The scattering parameter of the potential e^(−r²) + 4e^(−4r²) in four dimensions, ℓ = 0, bounded by its Born series

In the continuum in four dimensions, H = −∇² + g v(r) (ħ = 1, mass ½), with v(r) = e^(−r²) + 4e^(−4r²). At zero energy and ℓ = 0 the radial function R approaches 1 − a/r². How tightly do N Born terms confine a at g = 100 and g = −2.9, and what changes with ℓ = 1?

Bounds are rounded outwards (lower ones down, upper ones up), as is the limit on the eigenvalues x, but coefficients in formulas go to the nearest. Percentages, except shares of μ, come from the printed numbers.

In the Born series a = m₀g − m₁g² + m₂g³ − …, each order inserts v and the zero-energy Green function 1/(2 max(r, s)²) once more. Piecewise Taylor polynomials enclose these nested integrals in 0.4 s:

m₀ = ∫ r³ v dr/2 = 5/16 = 0.3125
m₁ ≈ 0.06406250, m₂ ≈ 0.01645121, m₃ ≈ 0.004444679, m₄ ≈ 0.001217109, m₅ ≈ 0.0003345614, m₆ ≈ 0.00009206752

These are moments of a positive measure μ on the eigenvalues x of the Birman–Schwinger kernel K = √v (−∇²)⁻¹ √v, and a = ∫ g dμ/(1 + gx). Here Tr K = 1/2 = 0.5 and Tr K² ≈ 0.085154, which exceeds each x², so 0 < x < 1/3.4. For g > −3.4, Jensen's inequality for dμ shows that 0.312500g/(1 + 0.205000g) is below a for repulsion and above it for attraction. For x dμ it gives a ≤ 0.312500g − 0.0640625g²/(1 + 0.256799g). For (1 − 3.4x)dμ, whose mean is (m₁ − 3.4m₂)/(m₀ − 3.4m₁) ≈ 0.0858442, it gives a ≥ 0.133715g/(1 + 0.0858442g) + 0.178785g/(1 + 5g/17). With m₀m₂ − m₁² ≈ 0.0010370, m₀m₃ − m₁m₂ ≈ 0.00033506 and m₁m₃ − m₂² ≈ 0.000014095, the two-point Gauss rule sharpens the first formula to (0.312500g + 0.0369068g²)/(1 + 0.323102g + 0.0135919g²). Decimals are shown rounded, while these formulas, the Born sums and the bounds use unrounded ones. The tables use such rules for N moments, fixing nodes at the ends of the range as needed (Radau, Lobatto), and gaps are relative to a as found by direct integration.

At g = 100 the series diverges, its radius being below m₀/m₁ ≈ 4.878:
N | Born sum | lower | upper | gap
1 | 31.25 | 1.02 | 31.3 | 1050%
2 | −609.4 | 1.45 | 10.19 | 302%
3 | 15840 | 1.98 | 7.24 | 182%
4 | −428600 | 2.36 | 5.69 | 115%
5 | 1.174×10⁷ | 2.42 | 3.58 | 40%
6 | −3.228×10⁸ | 2.75 | 3.50 | 26%
7 | 8.884×10⁹ | 2.76 | 3.00 | 8.3%
Direct integration (uncertified) gives 2.89, so the upper bound has 84% of the slack at N = 4.

At g = −2.9 the sector has no bound state, since 2.9 < 3.4:
N | Born sum | lower | upper | gap
1 | −0.9063 | −6.17 | −0.90 | 155%
2 | −1.445 | −4.57 | −2.23 | 69%
3 | −1.846 | −4.05 | −3.01 | 31%
4 | −2.161 | −3.82 | −3.360 | 14%
5 | −2.410 | −3.52 | −3.3936 | 3.7%
6 | −2.609 | −3.413 | −3.39686 | 0.48%
7 | −2.768 | −3.39775 | −3.3970013 | 0.022%
Direct integration (uncertified) gives −3.3970081, so the four-term sum misses by 36% and the Gauss rule by 1.1%.

With ℓ = 1, R approaches r − a/r³:
m₀ = ∫ r⁵ v dr/4 = 17/64 = 0.265625
m₁ ≈ 0.01080078, m₂ ≈ 0.0007496419, m₃ ≈ 0.00006230832
Now Tr K = 1/4 = 0.25 and Tr K² ≈ 0.012051, so 0 < x < 1/9.1. For g > −9.1, 0.213546g/(1 + 0.0237785g) + 0.0520792g/(1 + 10g/91) ≤ a ≤ 0.265625g − 0.0108008g²/(1 + 0.0694063g). At g = 100 that is 6.75 ≤ a ≤ 12.97, around the integrated 8.86, a gap of 70% instead of 182%. The Gauss rule (0.265625g + 0.0164293g²)/(1 + 0.102513g + 0.00134619g²) gives a ≥ 7.72. Numerically, the largest x is 1/10.60 instead of 1/3.632, and its share of μ 25% instead of 68%.